A sum of squares for two coupled anharmonic coordinates

(a) A particle in two dimensions has H = −∇² + V with V = y⁴/4 + 2x² − xy/2 (ħ²/2m = 1). E₀ is its lowest energy. Enclose E₀ between a sum of squares and a Gaussian.
(b) As in (a), with V = y⁴/2 + 2x² − xy/2.

Bounds are rounded outwards (lower ones down, upper ones up). Gaps and percentages come from the rounded numbers as printed.

(a) For any real vector field W, H = ΣAᵢ†Aᵢ + U with Aᵢ = ∂ᵢ + Wᵢ and U = V + div W − |W|². So E₀ ≥ min U.

W = (2x/3, 2y/3) has div W = 4/3 and |W|² = 4x²/9 + 4y²/9, so
  U = y⁴/4 + 14x²/9 − xy/2 − 4y²/9 + 4/3
    = (1/4)(y² − 49/45)² + (14/9)(x − 9y/56)² + 67y²/1120 + 8399/8100
and E₀ ≥ 8399/8100 > 1.036.

W = (5x/4, y/2) has div W = 7/4 and |W|² = 25x²/16 + y²/4, so
  U = y⁴/4 + 7x²/16 − xy/2 − y²/4 + 7/4
    = (1/4)(y² − 11/14)² + (7/16)(x − 4y/7)² + 1251/784
and E₀ ≥ 1251/784 > 1.595.

W = (7x/5 − 3y/25, 16y/25 − 3x/25) has div W = 51/25 and |W|² = 1234x²/625 − 306xy/625 + 53y²/125, so
  U = y⁴/4 + 16x²/625 − 13xy/1250 − 53y²/125 + 51/25
    = (1/4)(y² − 111/125)² + (16/625)(x − 13y/64)² + 3031y²/160000 + 115179/62500
and E₀ ≥ 115179/62500 > 1.842.

Upper bound. Let ψ² be Gaussian with covariance C = [[α, κ], [κ, β]] and mean 0, so that its kinetic energy is tr C⁻¹/4. Here ⟨V⟩ = 3β²/4 + 2α − κ/2. With α = 2/5, β = 3/5 and κ = 0, E₀ ≤ (5/8 + 5/12) + (27/100 + 4/5) = 1267/600 < 2.112.

So 1.842 ≤ E₀ ≤ 2.112, a gap of 13% of the zero-point energy (2.07). Numerically (uncertified) E₀ ≈ 2.0710. On the same scale the lower bounds 1.036, 1.595 and 1.842 miss it by 50%, 23% and 11%, and the upper by 2.0%.

(b) W = (x, y) has div W = 2 and |W|² = x² + y², so
  U = y⁴/2 + x² − xy/2 − y² + 2
    = (1/2)(y² − 11/10)² + (x − y/4)² + 3y²/80 + 279/200
and E₀ ≥ 279/200 > 1.39.

W = (4x/3, 2y/3) has div W = 2 and |W|² = 16x²/9 + 4y²/9, so
  U = y⁴/2 + 2x²/9 − xy/2 − 4y²/9 + 2
    = (1/2)(y² − 7/9)² + (2/9)(x − 9y/8)² + 5y²/96 + 275/162
and E₀ ≥ 275/162 > 1.69.

W = (7x/5 − 7y/60, 4y/5 − 7x/60) has div W = 11/5 and |W|² = 1421x²/720 − 77xy/150 + 2353y²/3600, so
  U = y⁴/2 + 19x²/720 + xy/75 − 2353y²/3600 + 11/5
    = (1/2)(y² − 97/144)² + (19/720)(x + 24y/95)² + 87y²/4750 + 409147/207360
and E₀ ≥ 409147/207360 > 1.97.

Upper bound. Here ⟨V⟩ = 3β²/2 + 2α − κ/2. With α = 2/5, β = 2/5 and κ = 0, E₀ ≤ (5/8 + 5/8) + (6/25 + 4/5) = 229/100 = 2.29.

So 1.97 ≤ E₀ ≤ 2.29, a gap of 14% of the zero-point energy (2.25). Numerically (uncertified) E₀ ≈ 2.248. On the same scale the lower bounds 1.39, 1.69 and 1.97 miss it by 38%, 25% and 12%, and the upper by 1.9%.